Heat-bath dynamics of the Blume–Emery–Griffiths chain

Each site of an infinite chain has a spin +, 0 or −. A configuration's weight has a factor 4 for each bond ++ or −−, 1/2 for each bond +− or −+ and 4 for each spin 0. At rate 1 each site is redrawn given all the others. Bound the generator's gap Δ in equilibrium.

All bounds are rounded outwards (lower ones down, upper ones up). The percentage width comes from the printed bounds, as does the percentage after “at least”, which is rounded down.

Minus the generator is H = Σhᵢ, with projectors hᵢ = 1 − (conditional average over site i). In each context, with a dot for that site, the odds of +:0:− are
64:16:1 in +·+
8:8:1 in +·0 0·+
1:2:1 in +·− −·+
1:4:1 in 0·0
1:8:8 in 0·− −·0
1:16:64 in −·−

Path coupling gives Δ ≥ κ if a one-site difference between two copies always heals faster, by κ, than it spreads. The difference heals at rate 1, and spreads at the total variation by which it shifts a neighbour's law. When the site beyond is +, 0, −, that is:
difference | either side | worst total
+/0 | 440/1377, 31/102, 15/68 | 880/1377
+/− | 175/324, 7/17, 175/324 | 175/162
0/− | 15/68, 31/102, 440/1377 | 880/1377
So κ = 1 − 175/162 = −13/162, which fails.

On 2 free sites (in parentheses) between fixed ones, the nonzero blocks of H are
+(++,+0,+−,0+,00,0−,−+,−0,−−)+ (and 1 more with this spectrum): characteristic polynomial x(x − 2)⁴(5508x² − 8203x + 2975)(5508x² − 13829x + 8601), eigenvalues 0, 0.625, 0.865, 1.14, 1.38, …
+(++,+0,+−,0+,00,0−,−+,−0,−−)0 (and 3 more with this spectrum): eigenvalues 0, 0.602, 0.839, 1.16, 1.40, …
+(++,+0,+−,0+,00,0−,−+,−0,−−)− (and 1 more with this spectrum): characteristic polynomial x(x − 2)⁴(5508x² − 9545x + 3757)(5508x² − 12487x + 6699), eigenvalues 0, 0.604, 0.871, 1.13, 1.40, …
0(++,+0,+−,0+,00,0−,−+,−0,−−)0: [[108,−48,−6,−48,0,0,−6,0,0], [−48,139,−6,0,−68,0,0,−17,0], [−48,−48,192,0,0,−48,0,0,−48], [−48,0,0,139,−68,−17,−6,0,0], [0,−17,0,−17,68,−17,0,−17,0], [0,0,−6,−17,−68,139,0,0,−48], [−48,0,0,−48,0,0,192,−48,−48], [0,−17,0,0,−68,0,−6,139,−48], [0,0,−6,0,0,−48,−6,−48,108]]/102, eigenvalues 0, 10/17, 41/51, 61/51, 24/17, …

A short certificate, checked exactly, is M = {h₁,h₂} + ΣᵢΣ_P aᵢ(P) Pᵢ ≥ 0, where h = ΣP, with one projector P for each context:
context | a₁, a₂ | 1 − Σa
+·+, +·0, +·−, 0·+, 0·0, −·+, −·0, −·− | 0.4, 0.42 | 0.18
0·− | 0.45, 0.37 | 0.18
The anticommutators have total weight 1 at distance 1, as in H², and farther terms commute and have products ≥ 0. So the translates of M add up to at most H² − 0.18H, and Δ ≥ 0.18.

The transfer matrix on +, 0, − is [[8,8,1], [2,8,2], [1,8,8]]/2. From (2x − 7)(2x² − 17x + 20) = 0 its top eigenvalue is (17 + √129)/4, with left vector (1, 2.589, 1) and right (1, 0.6474, 1). Unrounded, these give P(++) = 0.153, P(+0) = 0.0994, P(+−) = 0.0192, P(0+) = 0.0994, P(00) = 0.257, P(0−) = 0.0994, P(−+) = 0.0192, P(−0) = 0.0994, P(−−) = 0.153, which add up to 1 before rounding.

Upper bounds. A test function Σₓe^(ikx)uₓ gives Δ ≤ f/S, its Dirichlet form over its variance, per site. Below, [w] is 1 where the string w occurs and 0 elsewhere. For u = spin at k = 0, f sums probability × rate × |change|² over one direction of each move that contributes: +(0→+)+ 0.0216 × 64/81 × 1; +(0→+)0 0.0561 × 8/17 × 1; +(0→+)− 0.0216 × 1/4 × 1; +(−→+)+ 0.00135 × 64/81 × 4; +(−→+)0 0.00701 × 8/17 × 4; +(−→+)− 0.0108 × 1/4 × 4; +(−→0)+ 0.00135 × 16/81 × 1; +(−→0)0 0.00701 × 8/17 × 1; +(−→0)− 0.0108 × 1/2 × 1; 0(0→+)+ 0.0561 × 8/17 × 1; 0(0→+)0 0.145 × 1/6 × 1; 0(0→+)− 0.0561 × 1/17 × 1; 0(−→+)+ 0.00701 × 8/17 × 4; 0(−→+)0 0.0363 × 1/6 × 4; 0(−→+)− 0.0561 × 1/17 × 4; 0(−→0)+ 0.00701 × 8/17 × 1; 0(−→0)0 0.0363 × 2/3 × 1; 0(−→0)− 0.0561 × 8/17 × 1; −(0→+)+ 0.0216 × 1/4 × 1; −(0→+)0 0.0561 × 1/17 × 1; −(0→+)− 0.0216 × 1/81 × 1; −(−→+)+ 0.0108 × 1/4 × 4; −(−→+)0 0.0561 × 1/17 × 4; −(−→+)− 0.0866 × 1/81 × 4; −(−→0)+ 0.0108 × 1/2 × 1; −(−→0)0 0.0561 × 8/17 × 1; −(−→0)− 0.0866 × 16/81 × 1. S is the Fourier sum of the covariances at all distances, and both come from unrounded values. The best few distinct bounds from each length of string, with k the best multiple of π/2 or π/3 for each u:
u | mean | covariance at distance 0, 1, … | k | S | f | Δ ≤
spin | 0 | 0.544, 0.269, 0.133 | 0 | 1.60 | 0.331 | 0.207
[+] | 0.272 | 0.198, 0.0795, 0.0356 | 0 | 0.4941 | 0.1385 | 0.281
[0] | 0.456 | 0.248, 0.0494, 0.00982 | 0 | 0.371 | 0.223 | 0.602
[+] − [0] | −0.184 | 0.694, 0.178, 0.0552 | 0 | 1.237 | 0.5855 | 0.474
[++] | 0.153 | 0.130, 0.0630, 0.0253 | 0 | 0.3502 | 0.1483 | 0.424
[00] | 0.257 | 0.191, 0.0790, 0.0157 | 0 | 0.388 | 0.312 | 0.805
[+++] | 0.0866 | 0.0791, 0.0414, 0.0201 | 0 | 0.232 | 0.134 | 0.578
[000] | 0.145 | 0.124, 0.0608, 0.0251 | 0 | 0.309 | 0.310 | 1.01
Optimizing u on 2, 3, 4, 5 sites (6, 18, 54, 162 parameters, 0.1 s) gives Δ ≤ 0.2060, 0.2059, 0.2059, 0.2059 at k = 0.

Lower bounds. Let εₘ be the least nonzero level of m consecutive terms with the worst fixed boundary. Terms more than 1 apart commute, so their products are ≥ 0, and ‖h‖ ≤ 1. Squaring the block and adding its translates, as Knabe did, then gives Δ ≥ (mεₘ − 1)/(m − 1). Gosset and Mozgunov's weights j(m + 1 − j) on the terms give (35/32)(ε₅ − 1/7) at m = 5. More flexibly, a semidefinite program makes Σᵢⱼhᵢhⱼ/(m − |i − j|) − γΣhᵢ/m + Y⊗1 − 1⊗Y ≥ 0 on the block, where Y acts on the excited states of m − 1 terms, within each class of strings that they connect. Over all translates Y cancels and only distant products are missing, so H² ≥ γH and Δ ≥ γ.
m | largest matrix | εₘ ≥ | that boundary | Knabe | Gosset–Mozgunov | unknowns in Y | γ | seconds
2 | 9 | 10/17 | 0…0 | 3/17 | 3/17 | 27 | 0.193 | 0.05
3 | 27 | 0.4263 | 0…0 | 0.139 | 0.175 | 324 | 0.2009 | 0.1
4 | 81 | 0.3489 | 0…0 | 0.131 | 0.177 | 3159 | 0.2039 | 9
5 | 243 | 0.3061 | 0…0 | 0.132 | 0.178 | – | not run | 0.3

What mattered at m = 3. Each version of that inequality is limited by a worst block state (uncertified), whose products at distance 0, 1, … add up to about the best γ, in units of its energy. With Y = 0 it has 25, 50, 25% of its energy on successive terms, whereas Y forces equal shares.
version | % of its energy in the leading contexts | products by distance | γ
Y = 0 | 0·0: 41, +·0: 13, 0·+: 13, 0·−: 13, the rest: 21 (100% in all before rounding) | 1.000, −0.861, 0.0002 | 0.139
no products beyond distance 1 | 0·0: 23.1, +·0: 12.5, 0·+: 12.5, 0·−: 12.5, the rest: 39.4 | 1.000, −0.799 | 0.2009
full | 0·0: 23.1, +·0: 12.5, 0·+: 12.5, 0·−: 12.5, the rest: 39.4 | 1.000, −0.799, ≈0 | 0.2009

So 0.2039 ≤ Δ ≤ 0.2059, a width of 0.97% of the upper bound. The level ε₅ exceeds Δ by at least 48%.